Counting the levels of a potential that changes its power

In the continuum in three dimensions, H = −∇² + V(r) (ħ = 1, mass ½), with V(r) = 4√(1 + r⁴). For E = 30, 23 and 16, limit the number N(ℓ) of levels below E with angular momentum ℓ, and the total Σ(2ℓ + 1)N(ℓ).

Limits and their constants are rounded outwards to the digits shown (lower ones down, upper ones up), before being turned into whole counts. The tables' limits and the percentages come from the printed numbers.

In t = ln r, N(ℓ) counts the levels of −d²/dt² − q below −λ², where λ = ℓ + ½ and q = r²(E − V). At E = 30, q = 30r² − 4r²√(1 + r⁴), which peaks at r ≈ 1.9 and vanishes at 2.73. As q ≤ 54.29 ≤ 7.5², only ℓ ≤ 6 can count (Hardy). Each nodal interval needs its own share of ∫q₊^p dt, where q₊ = max(q, 0) (Bargmann for p = 1, otherwise Glaser–Martin–Grosse–Thirring):
∫q₊ dt ≈ 53.044, times 1/2, gives N ≤ 26.53/λ
∫q₊² dt ≈ 1922.4, times 3/16, gives N ≤ 360.5/λ³
∫q₊⁴ dt ≈ 3893100, times 945/8192, gives N ≤ 449100/λ⁷
∫√q₊ dt ≈ 11.329, times 2/π, gives N ≤ 7.22, as V is monotonic (Calogero–Cohn)
Solvable wells in t, with y ∝ r^b, give both limits. Morse's c + A(2y − y²) has ⌈(√A − √(λ² − c))/|b| − ½⌉ levels. A negative count means none. Interval arithmetic proves:
(a) Aimed at ℓ = 0, y = (r/1.9)² allows q ≥ −0.99 + 53(2y − y²), so N ≥ ⌈3.140 − √(λ² + 0.99)/2⌉.
(b) Aimed at ℓ = 0, y = (r/2)² allows q ≤ 57(2y − y²), so N ≤ ⌈3.275 − λ/2⌉.
The table has the three integral limits that depend on λ, which are to be rounded down, and the lettered ones, which are to be rounded up. Then come the range that all the limits prove, Calogero and Cohn's included, and the true N from a validated node count.
ℓ | p=1 | p=2 | p=4 | (a) | (b) | proved | N
0 | 53.1 | 2890 | 57500000 | 2.58 | 3.03 | 3–4 | 3
1 | 17.7 | 107 | 26300 | 2.24 | 2.53 | 3 | 3
2 | 10.7 | 23.1 | 736 | 1.79 | 2.03 | 2–3 | 2
3 | 7.58 | 8.41 | 69.9 | 1.32 | 1.53 | 2 | 2
4 | 5.90 | 3.96 | 12.1 | 0.83 | 1.03 | 1–2 | 1
5 | 4.83 | 2.17 | 2.95 | 0.34 | 0.53 | 1 | 1
6 | 4.09 | 1.32 | 0.92 | −0.15 | 0.03 | 0 | 0
The total, 56, is bracketed by 3 + 9 + 10 + 14 + 9 + 11 = 56 and 4 + 9 + 15 + 14 + 18 + 11 = 71. For ℓ ≤ 6, Bargmann alone allows 344, and all the integrals 161. Numerically, as λ rises from ½, N drops at λ ≈ 2.24, 4.30 and 6.35. These have Σλ ≈ 12.89 and Σλ³ ≈ 346.8, which are 49% and 96% of their Lieb–Thirring limits, 26.53 and 360.5.

At E = 23, q = 23r² − 4r²√(1 + r⁴), which peaks at r ≈ 1.7 and vanishes at 2.38. As q ≤ 31.12 ≤ 6.5², only ℓ ≤ 5 can count. The integrals are about 30.124, 625.17, 416010 and 8.5149, so N ≤ 15.07/λ, 117.3/λ³, 47990/λ⁷ and 5.43.
(a) Aimed at ℓ = 4, y = (r/1.7)² allows q ≥ −2.96 + 34(2y − y²), so N ≥ ⌈2.415 − √(λ² + 2.96)/2⌉.
(b) Aimed at ℓ = 0, y = (r/1.6)² allows q ≥ −0.32 + 27(2y − y²), so N ≥ ⌈2.098 − √(λ² + 0.32)/2⌉.
(c) Aimed at ℓ = 0, y = (r/1.7)² allows q ≤ 32(2y − y²), so N ≤ ⌈2.329 − λ/2⌉.
ℓ | p=1 | p=2 | p=4 | (a) | (b) | (c) | proved | N
0 | 30.2 | 939 | 6150000 | 1.51 | 1.72 | 2.08 | 2–3 | 2
1 | 10.1 | 34.8 | 2810 | 1.27 | 1.29 | 1.58 | 2 | 2
2 | 6.03 | 7.51 | 78.7 | 0.89 | 0.81 | 1.08 | 1–2 | 1
3 | 4.31 | 2.74 | 7.46 | 0.46 | 0.32 | 0.58 | 1 | 1
4 | 3.35 | 1.29 | 1.29 | 0.006 | −0.17 | 0.08 | 1 | 1
5 | 2.74 | 0.71 | 0.32 | −0.47 | −0.67 | −0.42 | 0 | 0
The total, 29, is bracketed by 2 + 6 + 5 + 7 + 9 = 29 and 3 + 6 + 10 + 7 + 9 = 35.

At E = 16, q = 4r²(4 − √(1 + r⁴)), which peaks at r ≈ 1.4 and vanishes at 1.97. As q ≤ 14.12 ≤ 4.5², only ℓ ≤ 3 can count. The integrals are about 13.4285, 126.00, 17218 and 5.6609, so N ≤ 6.715/λ, 23.63/λ³, 1987/λ⁷ and 3.61.
(a) Aimed at ℓ = 2, y = (r/1.4)² allows q ≥ −1.94 + 16(2y − y²), so N ≥ ⌈1.500 − √(λ² + 1.94)/2⌉.
(b) Aimed at ℓ = 0, y = (r/1.3)² allows q ≥ −0.34 + 12(2y − y²), so N ≥ ⌈1.232 − √(λ² + 0.34)/2⌉.
(c) Aimed at ℓ = 0, y = (r/1.4)² allows q ≤ 15(2y − y²), so N ≤ ⌈1.437 − λ/2⌉.
ℓ | p=1 | p=2 | p=4 | (a) | (b) | (c) | proved | N
0 | 13.5 | 190 | 255000 | 0.76 | 0.84 | 1.19 | 1–2 | 2
1 | 4.48 | 7.01 | 117 | 0.47 | 0.42 | 0.69 | 1 | 1
2 | 2.69 | 1.52 | 3.26 | 0.06 | −0.06 | 0.19 | 1 | 1
3 | 1.92 | 0.56 | 0.31 | −0.39 | −0.55 | −0.31 | 0 | 0
The total, 10, is bracketed by 1 + 3 + 5 = 9 and 2 + 3 + 5 = 10.